Cutting an acyclic C₁₃H₁₅ anion into fragments: lower bounds in the Hubbard model

The neutral parent is C₁₃H₁₅, with the SMILES [CH2]C=C(C=C)C=CC=CC=CC=C. Its 13 carbons, numbered in that order, have one π orbital each, and the 12 bonds are 1–2–3–4–5, 6–7–…–13 and 3–6. The Hamiltonian is H = −t Σ hᵢⱼ + U Σ nᵢ↑nᵢ↓, where hᵢⱼ = Σσ (c†ᵢσ cⱼσ + h.c.) hops along a bond. Here t = 1 and U = 2, so energies are in units of t.

We bound E₀, the lowest energy of this finite lattice model with 14 π electrons, using interacting pieces of at most five atoms.

Bounds are rounded outwards (lower ones down, upper ones up), unless marked “about”. Gaps and percentages come from the printed numbers.

From above, the best determinant found, which breaks spin symmetry with |n↑ − n↓| up to 0.46, gives −8.158 and a matrix-product state of bond dimension 200 gives E₀ ≤ −9.122, with a hopping energy of −14.7. For a lower bound, put xᵢ = nᵢ − 1 and qᵢ = xᵢ²/2. Since Σxᵢ = 1, the on-site terms equal 2Σqᵢ + 1, and any multiple μ(Σxᵢ − 1) can be subtracted. If H is cut into pieces, E₀ is at least the sum of their lowest eigenvalues, each taken over all electron numbers N and spins S (Anderson's bound).

Start with the stars (an atom and its neighbours). A piece that lies inside a larger one is dropped. Each term is shared equally among those of the 10 pieces that contain it. Here μ = 0.6, which leaves a constant of 1.6. Like pieces share a row.

piece | how many | N, S | energy ≥
−h₁₂ − 0.5h₂₃ + 2q₁ + q₂ + 0.5q₃ − 0.6x₁ − 0.3x₂ − 0.15x₃ | 2 | 4, 0 | −1.627
−0.5(h₂₃ + h₃₄ + h₃₆) + q₂ + q₄ + 0.5q₃ + (2/3)q₆ − 0.3(x₂ + x₄) − 0.15x₃ − 0.2x₆ | 1 | 4, 1 | −1.307
−0.5(h₃₆ + h₆₇) + 0.5q₃ + (2/3)(q₆ + q₇) − 0.15x₃ − 0.2(x₆ + x₇) | 1 | 4, 0 | −1.100
−0.5(h₆₇ + h₇₈) + (2/3)(q₆ + q₇ + q₈) − 0.2(x₆ + x₇ + x₈) | 4 | 4, 0 | −1.079
−0.5(h₁₀,₁₁ + h₁₁,₁₂) + (2/3)(q₁₀ + q₁₁) + q₁₂ − 0.2(x₁₀ + x₁₁) − 0.3x₁₂ | 1 | 4, 0 | −1.037
−0.5h₁₁,₁₂ − h₁₂,₁₃ + (2/3)q₁₁ + q₁₂ + 2q₁₃ − 0.2x₁₁ − 0.3x₁₂ − 0.6x₁₃ | 1 | 4, 0 | −1.602

So E₀ ≥ 1.6 − 2×1.627 − 1.307 − 1.100 − 4×1.079 − 1.037 − 1.602 = −11.016. The pieces' ground states disagree: ⟨h₁₁,₁₂⟩ is 1.08 in {11, 12, 13} but 1.36 in {10, 11, 12} (the symmetry-averaged trial state has 0.97), and ⟨q₆⟩ is 0.113 in {2, 3, 4, 6} but 0.262 in {6, 7, 8} (the trial state has 0.185). Moving a little of a term to the piece where it contributes the higher energy raises the sum.

The next table tunes the shares, then adds a free-electron piece that spans the whole graph (its minimum is −Σ|one-electron levels|), and then lets overlapping pieces trade terms Sᵢ·Sⱼ, xᵢxⱼ and longer hops that cancel in the sum. Each entry has its own tuned μ.

pieces | how many | atoms in each | equal | tuned | free piece | trades | gap/hopping energy | seconds
bonds | 12 | 2 | −16.062 | −16.040 | −11.817 | −11.817 | 18% | 1.2
stars | 10 | 3–4 | −10.867 | −10.386 | −10.303 | −10.107 | 6.7% | 2.4
connected triples | 12 | 3 | −11.389 | −10.643 | −10.365 | −10.191 | 7.3% | 2.2
connected sets of four | 13 | 4 | −11.345 | −10.035 | −9.999 | −9.676 | 3.8% | 5.1
bonds with all their neighbours | 9 | 4–5 | −11.244 | −9.939 | −9.917 | −9.572 | 3.1% | 5.0

For the bonds with all their neighbours, the three steps remove 61%, 1% and 16% of the equal shares' gap. Without the free piece, the tuned bonds do worse than simply dropping U, which gives about −15.69.

Here is a whole certificate on the bonds with all their neighbours, with the shares from the column “tuned” rounded. Here μ = 0.65, which leaves a constant of 1.65. Three pieces are left with no terms. Copies are images under the symmetry (1↔5, 2↔4). A piece's slack is its mean in the symmetry-averaged trial state less its bound.

piece | copies | N, S | energy ≥ | slack
−h₁₂ − 0.75h₂₃ − 0.25h₃₄ − 0.35h₃₆ + 2q₁ + 1.85q₂ + 0.95q₃ + 0.15q₄ + 0.3q₆ − 0.65(x₁ + x₂) − 0.25x₃ − 0.1x₆ | 2 | 6, 0 | −2.218 | 0.122
−0.3(h₃₆ + h₇₈) − 0.6h₆₇ + 0.1q₃ + 1.05q₆ + 0.9q₇ + 0.2q₈ − 0.15x₃ − 0.25(x₆ + x₇) − 0.1x₈ | 1 | 5, 1/2 | −1.227 | 0.148
−0.4(h₆₇ + h₈₉) − 0.7h₇₈ + 0.35q₆ + 1.1q₇ + 1.35q₈ + 0.25q₉ − 0.2(x₆ + x₉) − 0.4x₇ − 0.3x₈ | 1 | 5, 1/2 | −1.499 | 0.157
−0.6h₈₉ − h₉,₁₀ − 0.55h₁₀,₁₁ + 0.45(q₈ + q₁₁) + 1.75q₉ + 1.7q₁₀ − 0.25(x₈ + x₁₁) − 0.45x₉ − 0.4x₁₀ | 1 | 4, 0 | −2.118 | 0.216
−0.45h₁₀,₁₁ − (h₁₁,₁₂ + h₁₂,₁₃) + 0.3q₁₀ + 1.55q₁₁ + 2(q₁₂ + q₁₃) − 0.25x₁₀ − 0.4x₁₁ − 0.65(x₁₂ + x₁₃) | 1 | 4, 0 | −2.347 | 0.091

So E₀ ≥ 1.65 − 2×2.218 − 1.227 − 1.499 − 2.118 − 2.347 = −9.977. The slacks of all copies add up to 0.856, which is this certificate's gap up to rounding, and 29% of that lies in the piece on {1, 2, 3, 4, 6} and its image. The best entry in the table of all the cuts gives −9.572 ≤ E₀ ≤ −9.122.